One qubit and two modes with anisotropic and longitudinal coupling

With Pauli matrices X, Y, Z and untruncated oscillators a and b, in units of a's quantum,
H = Z + a†a + 0.5b†b + [(0.4X − 0.2iY)a† + h.c.] + 0.8Z(b + b†).
Bound the ground energy E from below, by sums of squares and by constraints on the ground state's moments.

Bounds are rounded outwards (lower ones down, upper ones up). Gaps and percentages come from the printed numbers, unless stated otherwise.

H is real and commutes with Z(−1)^(a†a). A Ritz state with up to 16 quanta gives E ≤ −2.28538535, which is S ≈ 1.29 below the uncoupled level at −1.000. Dropping the squares A†A with A = 0.4X − 0.2iY + a and 0.5A†A with A = 1.6Z + b leaves −1.48 + 0.84Z, so E ≥ −2.3200, a gap of 0.027 S.

Any other squares A†A may be dropped too, if what remains acts on the qubit alone. Letting A combine a, a†, b, b† and qubit operators of the same symmetry gives −2.2952, closing 72% of that gap. Further terms in A, the best pair first, with the runners-up in brackets:
iYb and iYb†: −2.2866, 96% closed (in their place, the pair with iYa would reach about −2.2866 and that with Xb −2.2867).
Xb and Xb†: −2.2853945, 99.97% closed (in their place, the pair with Za would reach about −2.2864931 and that with Xa −2.2865061).

Allowing every A that is linear in the oscillators is the same as minimizing ⟨H⟩ over moments of degree 2 with all ⟨A†A⟩ ≥ 0, and gives −2.2853929. An eigenstate also has ⟨[H, O]⟩ = 0, which that optimum violates. For example, with shares from unrounded bounds:
[H, Xa] = −0.4 − 0.2Z − Xa + 2iYa + 0.4(Za² − Za†a) + 1.6i(Yab + Yb†a) has the mean 9.9e-4. Imposed alone, it closes 1.7% of what is left.
[H, iYa] = −0.2 − 0.4Z + 2Xa − iYa − 0.8(Za² + Za†a) + 1.6(Xab + Xb†a) has the mean −9.7e-4. Imposed alone, it closes 1.5% of what is left.
A ground state has ⟨O†[H, O]⟩ ≥ 0 as well, since O cannot lower its energy. The cases that limit the fourth moments are
O = a²: ⟨0.8Xa†²a − 0.4iYa†²a + 2a†²a²⟩ ≤ 0.
O = ab: ⟨0.8Za†b†a + 0.4Xa†b†b − 0.2iYa†b†b + 1.5a†b†ab⟩ ≤ 0.
O = b²: ⟨1.6Zb†²b + b†²b²⟩ ≤ 0.

In the table O runs over the products whose commutator fits the degree, and ⟨Oᵢ†[H, Oⱼ]⟩ is a positive matrix.
constraints | moments | lower bound | gap/S | time
degree 2: squares | 17 | −2.2853929 | 5.9e-6 | 10 ms
and [H, O] | 17 | −2.2853915 | 4.8e-6 | 10 ms
and O†[H, O] | 17 | −2.2853915 | 4.8e-6 | 20 ms
degree 4: squares alone | 75 | −2.2853929 | 5.9e-6 | 40 ms
and O†[H, O] for O = a², ab, b² | 75 | −2.28538577 | 3.3e-7 | 40 ms
and [H, O] | 75 | −2.28538559 | 1.9e-7 | 40 ms
and O†[H, O] | 75 | −2.28538538 | 2.3e-8 | 60 ms
Squares of degree 4 alone gain nothing, as their quartic terms cannot cancel. The solver's residuals are bounded with the ground state's ‖aᵏψ‖ ≤ 0.6ᵏ and ‖bᵏψ‖ ≤ 1.6ᵏ, which follow from taking those powers for O. Maximizing ⟨H⟩ under the last row's constraints gives E ≤ −2.2853795 with no trial state.

With ⟨H⟩ held below the Ritz bound, the sixth row encloses these moments of the equal mixture of ground states:
moment | first row's optimum (uncertified) | proved
⟨Z⟩ | −0.998 | [−0.9985, −0.9984]
⟨Xa⟩ | −0.027 | [−0.0274, −0.0273]
⟨iYa⟩ | 0.027 | [0.0264, 0.0265]
⟨Zb⟩ | −1.595 | [−1.5955, −1.5954]
⟨a²⟩ | 0.016 | [0.0162, 0.0163]
⟨a†a⟩ | 0.001 | [0.0010, 0.0011]
⟨b†b⟩ | 2.552 | [2.5522, 2.5523]